The best order of 5 unequal screened charges in a quartic well

5 classical particles move on the x axis: 1 of kind A (charge q = 1, trap energy 0.25x⁴), 1 of kind B (charge q = 3, trap energy 0.75x⁴) and 3 of kind C (charge q = 4, trap energy x⁴). A pair at distance r adds qq′ exp(−r)/r. Find the order in the ground state, and enclose its energy E₀.

Bounds, including the cost of other orders, are rounded outwards (lower ones down, upper ones up), and the closest rival's energy down and its slack up. Percentages come from the printed bounds.

In a fixed order each pair energy is convex in x′ − x, so it lies above its tangent at trial positions, a constant force qq′ e⁻ʳ(1 + r)/r². The particles then decouple. With G the net force on one from the others, minimizing qx⁴/4 − Gx gives E ≥ E_trial − Σ [qx⁴/4 − Gx + ¾(G⁴/q)^(1/3)] for that whole order. Take ACCCB at −1.952, −1.239, −0.254, 0.753, 1.647. For each later particle, a row gives the distance, the pair energy and the force on that particle.
A₁ | 0.713, 2.74991, 6.607 | 1.698, 0.431211, 0.685 | 2.705, 0.098884, 0.135 | 3.599, 0.022799, 0.029
C₂ | 0.985, 6.066018, 12.224 | 1.992, 1.095762, 1.646 | 2.886, 0.232012, 0.312
C₃ | 1.007, 5.804382, 11.568 | 1.901, 0.943203, 1.439
C₄ | 0.894, 5.490153, 11.631
particle | G | qx³ | slack
A₁ | −7.456 | −7.438 | 1.5×10⁻⁵
C₂ | −7.575 | −7.608 | 3.0×10⁻⁵
C₃ | −0.098 | −0.066 | 0.00062
C₄ | 1.718 | 1.708 | 7.6×10⁻⁶
B₅ | 13.411 | 13.403 | 1.3×10⁻⁶
The rows' pair energies sum to 3.302804 + 7.393792 + 6.747585 + 5.490153, and the trap adds 11.830548. The minimum for ACCCB is therefore in [34.76420, 34.76489].

trial for ACCCB | lower | upper | gap/E₀
equal spacing 0.9 from −2, matched to the equilibrium | 31.3 | 35.7 | 13%
equilibrium rounded to 0.1 | 21 | 36 | 43%
equilibrium rounded to 0.01 | 34.693 | 34.768 | 0.22%
equilibrium rounded to 0.001 | 34.76420 | 34.76489 | 0.0020%

The closest rival, ACBCC, taken at −1.956, −1.245, −0.351, 0.567, 1.54, has the unbalanced forces 0.002, 0.017, 0.0003, −0.01, −0.016, so it can't go below its energy less its slack, 34.7812 − 0.0001 = 34.7811. Certifying all 10 orders (up to reflection) at their equilibria, in interval arithmetic, took 0.01 s.
rank | order | spacings | E, at least
1 | ACCCB | 0.71, 0.98, 1.01, 0.89 | 34.76486
2 | ACBCC | 0.71, 0.89, 0.92, 0.97 | 34.7812
3 | ACCBC | 0.71, 0.98, 0.92, 0.89 | 34.8254
4 | ABCCC | 0.63, 0.89, 1.01, 0.98 | 34.929
5 | BCACC | 0.88, 0.67, 0.68, 0.97 | 35.095
6 | CBACC | 0.88, 0.60, 0.67, 0.96 | 35.233
7 | BCCAC | 0.89, 0.99, 0.66, 0.66 | 35.240
8 | CACBC | 0.65, 0.66, 0.90, 0.88 | 35.315
9 | CABCC | 0.65, 0.59, 0.90, 0.96 | 35.331
10 | BACCC | 0.59, 0.65, 1.00, 0.97 | 35.338
The first equilibrium's energy is at most 34.76487. So 34.76486 ≤ E₀ ≤ 34.76487, and the ground state is ACCCB. Any inequivalent order costs at least 0.016 more, about 0.046% of E₀.